Temple's bound for HeH₄⁵⁺ as a piece of the face-centred cubic lattice

Nuclei 1–5, of charges 1, 1, 1, 2, 1, are fixed at (0,1,0), (0,1,2), (1,0,0), (1,1,1) and (2,2,1), in units of 4/√2. An electron in ℝ³, at distances r₁, …, r₅ from them, has H = −½Δ − 1/r₁ − 1/r₂ − 1/r₃ − 2/r₄ − 1/r₅ in atomic units. We enclose its ground energy E from a trial function's mean ⟨H⟩ and variance σ².

Bounds are rounded outwards (lower ones down, upper ones up), and gaps come from the printed numbers. Each basis's ⟨H⟩ and Eckart's numerator are rounded up, and ρ and Eckart's denominator down.

The point group is C₁, and no two sites are equivalent. The distances, which the sums use unrounded, are
site | to 1 | to 2 | to 3 | to 4 | to 5 | others' charge/distance, summed | ⟨H⟩ in its 1s orbital
1 | 0 | 5.66 | 4 | 4 | 6.93 | 1.07 | −1.57
2 | 5.66 | 0 | 6.93 | 4 | 6.93 | 0.965 | −1.46
3 | 4 | 6.93 | 0 | 4 | 6.93 | 1.04 | −1.54
4 | 4 | 4 | 4 | 0 | 4 | 1.00 | −3.00
5 | 6.93 | 6.93 | 6.93 | 4 | 0 | 0.933 | −1.43

If ρ is at most the next level, then ⟨(H−E)(H−ρ)⟩ ≥ 0, so E ≥ ⟨H⟩ − σ²/(ρ − ⟨H⟩) once ⟨H⟩ < ρ. Birman–Schwinger with N Sturmian shells on each of the 5 sites and a bounded tail certifies these floors under the first three levels:
N | lowest | second | third | time
2 | −5.56 | −3.56 | −3.56 | 70 ms
4 | −3.93 | −2.05 | −2.03 | 0.1 s
6 | −3.36 | −1.78 | −1.67 | 0.5 s
8 | −3.17 | −1.73 | −1.61 | 2.1 s
9 | −3.122 | −1.717 | −1.598 | 4.4 s
So take ρ = −1.72.

As a first trial function u, add up
3e^(−0.4r₄²) + 10e^(−3r₄²).
With T = −½Δ and V = T − H, normalized u has ⟨T⟩ = 1.67, ⟨V⟩ = 4.55, ‖Tu‖² = 8.81, 2⟨Tu,Vu⟩ = 26.95 and ⟨V²⟩ = 31.16. So ⟨H⟩ is in [−2.89, −2.88] and σ² = ‖Hu‖² − ⟨H⟩² ≈ 8.81 − 26.95 + 31.16 − 8.31, from unrounded integrals, is at most 4.71, which gives E ≥ −2.89 − 4.71/1.16 ≥ −6.96.

Now give each site Gaussians with exponents 0.08×2.5ʲ, j = 0–31 for s, 1–10 for p, 1–6 for d and 2–4 for f; the interval integrals take 21 s. Temple uses the Ritz vector, and Lehmann's bound is Temple's maximized over the basis, which grows in j or in angular momentum, whichever gives the smaller σ². The split is the percentage of σ² within 0.06 of a site, from 0.06 to 0.6, and beyond 0.6 (uncertified).
basis | size | ⟨H⟩ | σ² ≤ | split | Temple | Lehmann | its gap/(−E)
s, j≤3 | 20 | −2.785 | 3.83 | 36/55/9 | −6.39 | −4.30 | 50%
s, j≤6 | 35 | −2.993 | 3.11 | 86/14/<1 | −5.44 | −4.00 | 34%
s, j≤10 | 55 | −3.000 | 0.636 | 99/1/<1 | −3.50 | −3.36 | 12%
s, j≤15 | 80 | −3.0000 | 0.0678 | 98/<1/2 | −3.053 | −3.051 | 1.7%
s, j≤20 | 105 | −3.00004 | 0.00804 | 85/1/14 | −3.0064 | −3.0062 | 0.21%
s, j≤25 | 130 | −3.00004 | 0.00194 | 36/6/58 | −3.0016 | −3.0015 | 0.049%
sp, j≤25 | 280 | −3.000581 | 0.000899 | 76/1/23 | −3.00129 | −3.00127 | 0.023%
sp, j≤31 | 310 | −3.000581 | 0.000260 | 17/4/79 | −3.00079 | −3.00078 | 0.0066%
spd, j≤31 | 460 | −3.0006289 | 0.000125 | 36/6/58 | −3.000727 | −3.000722 | 0.0031%
spdf, j≤31 | 565 | −3.0006370 | 8.66×10⁻⁵ | 52/7/41 | −3.000705 | −3.000703 | 0.0022%
In the last row Temple's bound is 8.66×10⁻⁵/1.28 ≈ 6.8×10⁻⁵ under ⟨H⟩, and beats the Sturmian floor −3.122.

Raising the top exponent from 763 to 74506 divides σ² by 9.4 and lifts Temple's bound by 0.45, while the unrounded ⟨H⟩ moves by 3×10⁻⁵. A missing cusp costs variance in proportion to (charge × ψ)² at the site. The best ψ has |ψ| = 0.0021 at {1}, |ψ| = 0.0017 at {2}, |ψ| = 0.0020 at {3}, |ψ| = 1.6 at {4} and |ψ| = 0.0015 at {5}, which, counting every site, predicts shares of <1%, <1%, <1%, 100% and <1%; within 0.06 of the sites, the row s, j≤10 has <1%, <1%, <1%, 100% and <1%. In the row s, j≤3, Lehmann's vector cuts Temple's error, measured from −3.0006370, 2.6-fold although only 43% of it is the wanted state; 23% is the last row's second Ritz state, at −1.70.

Leaving out some of the 565 functions moves the two unrounded bounds as follows:
left out | ⟨H⟩ rises by | Lehmann falls by
j>10 | 3.2×10⁻⁵ | 0.29
exponents up to 0.2 | 0.00056 | 0.00032
p | 0.00042 | 0.00019
d | 4.2×10⁻⁵ | 4.8×10⁻⁵
f | 8.1×10⁻⁶ | 1.9×10⁻⁵
those on {1} | 3.9×10⁻⁶ | 4.6×10⁻⁶
those on {2} | 2.9×10⁻⁶ | 3.8×10⁻⁶
those on {3} | 3.2×10⁻⁶ | 3.9×10⁻⁶
those on {4} | 1.1 | 1.5
those on {5} | 2.5×10⁻⁶ | 3.2×10⁻⁶

The second level's floor from N = 2, −3.56, is under E itself and can't serve as ρ. With ρ = −2.05 from N = 4, Temple's last gap would be 9.1×10⁻⁵ in place of 6.8×10⁻⁵. Lehmann's method with two levels under ρ = −1.6 gives E ≥ −3.000698. Its floor for the second level, with the second Ritz value, puts that level in [−1.6976, −1.6953], which is [1.3030, 1.3054] above E. By Eckart's inequality, at most (⟨H⟩ − E)/(ρ − E) ≤ 6.1×10⁻⁵/1.28 ≤ 4.8×10⁻⁵ of the last Ritz vector's squared norm lies outside the true state. Altogether −3.000698 ≤ E ≤ −3.000637.